When does a Dirac level dive? Critical couplings of the softened Coulomb field 1/√(r² + 0.02r) in two dimensions

In the continuum in two dimensions (ħ = c = 1, unit mass), the radial Dirac equations are G′ + κG/r = (1 + E − V)F and F′ − κF/r = (1 − E + V)G. Here V = −ζf, with f = 1/√(r² + 0.02r). For κ = −1/2, 1/2 and −3/2, bound the ζ at which the lowest level reaches the lower continuum, E = −1. Errors are relative to that ζ.

Bounds are rounded outwards (lower ones down, upper ones up). Errors come from the printed numbers.

At E = −1, eliminating F leaves the form ∫[(G′ + κG/r)²/(ζf) + (2 − ζf)G²] dr, which is positive until the level dives. Completing the square with any y(r) gives ζ ≥ inf L, where L = (2 + y′ − 2κy/r)/((1 + y²)f). Setting the form to zero for a trial G, with averages in G², gives ζ ≤ (1 + √(1 + PK))/P, with P = ⟨f⟩ and K = ⟨(G′/G + κ/r)²/f⟩. From a simple start, and with coefficients from convex optimization, each step adds the term that does best and can be rounded and proved in interval arithmetic, with near ties going to the shorter formula. A few of the others, picked by rank, are compared with it, using unrounded and uncertified optima. The tables give L at a few radii, the lower bound's error, and the time to round and prove it. Errors are measured from the middle of a validated node count's interval.

Take κ = −1/2.
1. With y = 0.9, L = (2 + 0.9/r)/(1.81f) ≥ 0.65, tightest at r ≈ 0.062.
2. Adding ln(1 + 100r) removes 87% of the error. That gain would be 87% as large with 1/(0.2 + r) and 50% with r/√(0.0025 + r²). With y = 0.16 + 0.32 ln(1 + 100r), y′ + y/r = 0.16/r + 0.32 ln(1 + 100r)/r + 32/(1 + 100r) and L ≥ 0.834, tightest at r ≈ 0.12.
3. Adding √r removes 78% of the error. That gain would be 92% as large with e^(−2r) and 39% with r/(0.0025 + r²). With y = 0.16 + 0.19 ln(1 + 100r) + 1.126√r, y′ + y/r = 0.16/r + 0.19 ln(1 + 100r)/r + 19/(1 + 100r) + 1.689/√r and L ≥ 0.8556, tightest at r ≈ 0.014 and 0.24.
4. Adding r/(0.005 + r) removes 81% of the error. That gain would be 90% as large with 1/(0.01 + r) and 38% with r/√(0.04 + r²). With y = 0.07 + 0.164 ln(1 + 100r) + 1.256√r + 0.1087r/(0.005 + r), y′ + y/r = 0.07/r + 0.164 ln(1 + 100r)/r + 16.4/(1 + 100r) + 1.884/√r + 43.48(1 + 100r)/(1 + 200r)² and L ≥ 0.8605, tightest at r ≈ 0.0025, 0.036 and 0.29.
A node count gives 0.86166 < ζ < 0.86167.
step | L(0.002) | L(0.019) | L(0.078) | L(0.27) | L(1) | error | time
1 | 1.656 | 0.742 | 0.654 | 0.825 | 1.618 | 25% | 10 ms
2 | 0.873 | 0.857 | 0.838 | 0.859 | 1.085 | 3.2% | 70 ms
3 | 0.9569 | 0.8561 | 0.8584 | 0.8557 | 0.8741 | 0.70% | 80 ms
4 | 0.8611 | 0.8613 | 0.8610 | 0.8606 | 0.8674 | 0.14% | 0.2 s
G = √r e^(−7r) has P ≈ 10.9669 and K = ⟨7²/f⟩ ≈ 7.46368, so ζ ≤ 0.922 (7.0%). G = √r e^(−4.5√r) has P ≈ 9.83221 and K = ⟨(2.25/√r)²/f⟩ ≈ 5.62311, so ζ ≤ 0.8648 (0.36%).

Take κ = 1/2.
1. With y = −0.9, L = (2 + 0.9/r)/(1.81f) ≥ 0.65, tightest at r ≈ 0.062.
2. Adding ln(1 + 200r) removes 80% of the error. That gain would be 88% as large with r/(0.05 + r). With y = −2 + 0.52 ln(1 + 200r), y′ − y/r = 2/r + 104/(1 + 200r) − 0.52 ln(1 + 200r)/r and L ≥ 0.971, tightest at r ≈ 0.023 and 0.41.
3. Adding r/(0.002 + r) removes 74% of the error. That gain would be 86% as large with r/(0.000004 + r²). With y = −6.6 + 0.41 ln(1 + 200r) + 4.97r/(0.002 + r), y′ − y/r = 6.6/r + 82/(1 + 200r) − 0.41 ln(1 + 200r)/r − 4.97r/(0.002 + r)² and L ≥ 1.029, tightest at r ≈ 0.014 and 0.19.
A node count gives 1.04984 < ζ < 1.04985.
step | L(0.002) | L(0.013) | L(0.05) | L(0.19) | L(0.9) | error | time
1 | 1.66 | 0.82 | 0.65 | 0.74 | 1.51 | 38% | 10 ms
2 | 1.515 | 0.995 | 1.001 | 1.023 | 1.092 | 7.5% | 40 ms
3 | 1.053 | 1.029 | 1.039 | 1.029 | 1.409 | 2.0% | 0.2 s
G = r^(3/2) e^(−13r) has P ≈ 7.79096 and K = ⟨(2/r − 13)²/f⟩ ≈ 10.1393, so ζ ≤ 1.28 (22%). G = r^(3/2) e^(−10r^(1/3)) has P ≈ 6.96064 and K = ⟨(2/r − 10/(3r^(2/3)))²/f⟩ ≈ 5.62668, so ζ ≤ 1.0542 (0.41%).

Take κ = −3/2.
1. With y = 0.9, L = (2 + 2.7/r)/(1.81f) ≥ 1.75, tightest at r ≈ 0.11.
2. Adding ln(1 + 20r) removes 92% of the error. That gain would be 95% as large with 1/(0.2 + r). With y = 0.43 + 0.404 ln(1 + 20r), y′ + 3y/r = 1.29/r + 1.212 ln(1 + 20r)/r + 8.08/(1 + 20r) and L ≥ 1.913, tightest at r ≈ 0.052 and 0.35.
3. Adding e^(−50r) removes 72% of the error. That gain would be 82% as large with r/√(0.0004 + r²). With y = 0.416 + 0.404 ln(1 + 20r) − 0.17e^(−50r), y′ + 3y/r = 1.248/r + 1.212 ln(1 + 20r)/r + 8.08/(1 + 20r) + (8.5 − 0.51/r)e^(−50r) and L ≥ 1.9229, tightest at r ≈ 0.075 and 0.31.
A node count gives 1.92673 < ζ < 1.92674.
step | L(0.01) | L(0.049) | L(0.13) | L(0.31) | L(0.9) | error | time
1 | 2.60 | 1.83 | 1.76 | 1.89 | 2.51 | 9.2% | 9 ms
2 | 2.208 | 1.913 | 1.921 | 1.914 | 1.965 | 0.71% | 60 ms
3 | 1.9567 | 1.9245 | 1.9252 | 1.9230 | 1.9780 | 0.20% | 0.1 s
G = r^(3/2) e^(−12r) has P ≈ 7.24252 and K = ⟨12²/f⟩ ≈ 25.3880, so ζ ≤ 2.016 (4.6%). G = r² e^(−13r^(1/3)) has P ≈ 7.07577 and K = ⟨(0.5/r − 13/(3r^(2/3)))²/f⟩ ≈ 22.4550, so ζ ≤ 1.9284 (0.086%).

The local and trial bounds alone prove that κ = −1/2 dives before κ = 1/2, and prove that κ = 1/2 dives before κ = −3/2.